The spectral gap from a supersymmetric partner

(a) On the line let W = −(1/2) tanh³x − (1/4) tanh²x + 6 tanh x and H₋ = −d²/dx² + W² − W′. Bound the gap Δ above its ground state.
(b) As in (a), with W = −(1/2) tanh³x − (3/4) tanh²x + 6 tanh x.

Bounds are rounded outwards (lower ones down, upper ones up). Percentages come from the rounded numbers as printed.

(a) With Q = d/dx + W, H₋ = Q†Q annihilates the normalizable exp(−∫W). QQ† has the same spectrum without that zero, so Δ is the lowest level of H = QQ† = −d²/dx² + V, with V = W² + W′. Put t = tanh x ∈ (−1, 1), so that t′ = 1 − t² and V = t⁶/4 + t⁵/4 − 71t⁴/16 − 5t³/2 + 57t²/2 − t/2 + 6, which tends to 529/16 on the left and 441/16 on the right.

The Bakry–Émery bound Δ ≥ inf 2W′ says nothing, as 2W′ = 3t⁴ + t³ − 15t² − t + 12 gets down to 0.

For real w(x), integrating ‖ψ′ + wψ‖² by parts gives H = A†A + U, with A = d/dx + w and U = V + w′ − w². As A†A ≥ 0, Δ ≥ inf U, and a number lies under U if the difference can be written with no negative term.

With w = at, U = t⁶/4 + t⁵/4 − 71t⁴/16 − 5t³/2 + (−a² − a + 57/2)t² − t/2 + a + 6, and inf U is largest near a = 4.17. For w = 49t/12,
  w′ = 49/12 − 49t²/12 and w² = 2401t²/144
  U = t⁶/4 + t⁵/4 − 71t⁴/16 − 5t³/2 + 1115t²/144 − t/2 + 121/12
  U − 10 = (3/4)(t − 1/3)² + t²(1 − t)[(t + 1)[(1 − t)(t/4 + 1/2) + 59/16] + 9/4] + 5t²/9 ≥ 0
so Δ ≥ 10.

With w = bt³ + at, U = (1/4 − b²)t⁶ + t⁵/4 − (2ab + 3b + 71/16)t⁴ − 5t³/2 + (−a² − a + 3b + 57/2)t² − t/2 + a + 6, and inf U is largest near a = 4.56 and b = −0.443. For w = 55t/12 − t³/2,
  w′ = 3t⁴/2 − 73t²/12 + 55/12 and w² = t⁶/4 − 55t⁴/12 + 3025t²/144
  U = t⁵/4 + 79t⁴/48 − 5t³/2 + 203t²/144 − t/2 + 127/12
  U − 209/20 = (15/32)(t − 8/15)² + t²(t − 2/3)²(t/4 + 95/48) + t²(t/36 + 53/864) ≥ 0
so Δ ≥ 209/20 = 10.45.

No orthogonality is needed for an upper bound on the partner. Take ψ = (1 − t/2)φ with φ = e^(x/2) (sech x)^(9/2), so that ψ′/φ = 11t²/4 − 19t/4. Averaging over the normalized φ², (n + 9)⟨tⁿ⁺¹⟩ = n⟨tⁿ⁻¹⟩ + ⟨tⁿ⟩, so ⟨t⟩ = 1/9, ⟨t²⟩ = 1/9, ⟨t³⟩ = 1/33, ⟨t⁴⟩ = 1/33, ⟨t⁵⟩ = 5/429, ⟨t⁶⟩ = 5/429, ⟨t⁷⟩ = 7/1287 and ⟨t⁸⟩ = 7/1287. Then
  norm = ⟨t²/4 − t + 1⟩ = 1/36 − 1/9 + 1 = 11/12
  kinetic = ⟨121t⁴/16 − 209t³/8 + 361t²/16⟩ = 11/48 − 19/24 + 361/144 = 35/18
  potential = ⟨t⁸/16 − 3t⁷/16 − 71t⁶/64 + 65t⁵/16 + 83t⁴/16 − 249t³/8 + 61t²/2 − 13t/2 + 6⟩ = 7/20592 − 7/6864 − 355/27456 + 25/528 + 83/528 − 83/88 + 61/18 − 13/18 + 6 = 651895/82368
and Δ ≤ (35/18 + 651895/82368)/(11/12) < 10.7552.

So 10.4500 ≤ Δ ≤ 10.7552, a gap of 2.8% of Δ itself. Numerically (uncertified) Δ ≈ 10.74779. On the same scale the lower bounds 10.0000 and 10.4500 miss it by 7.0% and 2.8%, and the upper by 0.069%.

(b) Put t = tanh x ∈ (−1, 1), so that t′ = 1 − t² and V = t⁶/4 + 3t⁵/4 − 63t⁴/16 − 15t³/2 + 57t²/2 − 3t/2 + 6, which tends to 625/16 on the left and 361/16 on the right.

The Bakry–Émery bound Δ ≥ inf 2W′ says nothing, as 2W′ = 3t⁴ + 3t³ − 15t² − 3t + 12 gets down to 0.

With w = at, U = t⁶/4 + 3t⁵/4 − 63t⁴/16 − 15t³/2 + (−a² − a + 57/2)t² − 3t/2 + a + 6, and inf U is largest near a = 3.61. For w = 29t/8,
  w′ = 29/8 − 29t²/8 and w² = 841t²/64
  U = t⁶/4 + 3t⁵/4 − 63t⁴/16 − 15t³/2 + 751t²/64 − 3t/2 + 77/8
  U − 603/64 = (1 − t)[(6889/3328)(t − 26/83)² + t²(t + 1)[(1 − t)(t/4 + 1) + 43/16] + 15575t²/3328] ≥ 0
so Δ ≥ 603/64 > 9.421.

With w = bt³ + at, U = (1/4 − b²)t⁶ + 3t⁵/4 − (2ab + 3b + 63/16)t⁴ − 15t³/2 + (−a² − a + 3b + 57/2)t² − 3t/2 + a + 6, and inf U is largest near a = 4.14 and b = −0.620. For w = 21t/5 − 4t³/5,
  w′ = 12t⁴/5 − 33t²/5 + 21/5 and w² = 16t⁶/25 − 168t⁴/25 + 441t²/25
  U = −39t⁶/100 + 3t⁵/4 + 2073t⁴/400 − 15t³/2 + 213t²/50 − 3t/2 + 51/5
  U − 99/10 = (t − 1/2)²[(13/10)(t − 3/4)² + t²(t + 1)(3/4 − 39t/100) + 359t²/100] + (27/160)(t − 5/6)² ≥ 0
so Δ ≥ 99/10 = 9.9.

With w = kt³ + bt + a, U = (1/4 − k²)t⁶ + 3t⁵/4 − (2bk + 3k + 63/16)t⁴ − (2ak + 15/2)t³ + (−b² − b + 3k + 57/2)t² − (2ab + 3/2)t − a² + b + 6, and inf U is largest near a = −0.237, b = 4.53 and k = −1.10. For w = −5t³/6 + 9t/2 − 1/4,
  w′ = 5t⁴/2 − 7t² + 9/2 and w² = 25t⁶/36 − 15t⁴/2 + 5t³/12 + 81t²/4 − 9t/4 + 1/16
  U = −4t⁶/9 + 3t⁵/4 + 97t⁴/16 − 95t³/12 + 5t²/4 + 3t/4 + 167/16
  U − 207/20 = (t − 3/4)²[(21125/4032)(t + 21/130)² + t²(t + 1)(19/36 − 4t/9) + 901t²/1344] + (1/32)(t + 3/64)² + 6899/655360 ≥ 0
so Δ ≥ 207/20 = 10.35.

Take ψ = (1 − 2t/3)φ with φ = e^x·sech⁴x, so that ψ′/φ = 10t²/3 − 14t/3 + 1/3. Averaging over the normalized φ², (n + 8)⟨tⁿ⁺¹⟩ = n⟨tⁿ⁻¹⟩ + 2⟨tⁿ⟩, so ⟨t⟩ = 1/4, ⟨t²⟩ = 1/6, ⟨t³⟩ = 1/12, ⟨t⁴⟩ = 2/33, ⟨t⁵⟩ = 5/132, ⟨t⁶⟩ = 25/858 and ⟨t⁸⟩ = 7/429. Then
  norm = ⟨4t²/9 − 4t/3 + 1⟩ = 2/27 − 1/3 + 1 = 20/27
  kinetic = ⟨100t⁴/9 − 280t³/9 + 24t² − 28t/9 + 1/9⟩ = 200/297 − 70/27 + 4 − 7/9 + 1/9 = 140/99
  potential = ⟨t⁸/9 − 5t⁶/2 + 8t⁵/3 + 899t⁴/48 − 277t³/6 + 199t²/6 − 19t/2 + 6⟩ = 7/3861 − 125/1716 + 10/99 + 899/792 − 277/72 + 199/36 − 19/8 + 6 = 199865/30888
and Δ ≤ (140/99 + 199865/30888)/(20/27) = 48709/4576 < 10.645.

So 10.350 ≤ Δ ≤ 10.645, a gap of 2.8% of Δ itself. Numerically (uncertified) Δ ≈ 10.6367. On the same scale the lower bounds 9.421, 9.900 and 10.350 miss it by 11%, 6.9% and 2.7%, and the upper by 0.078%.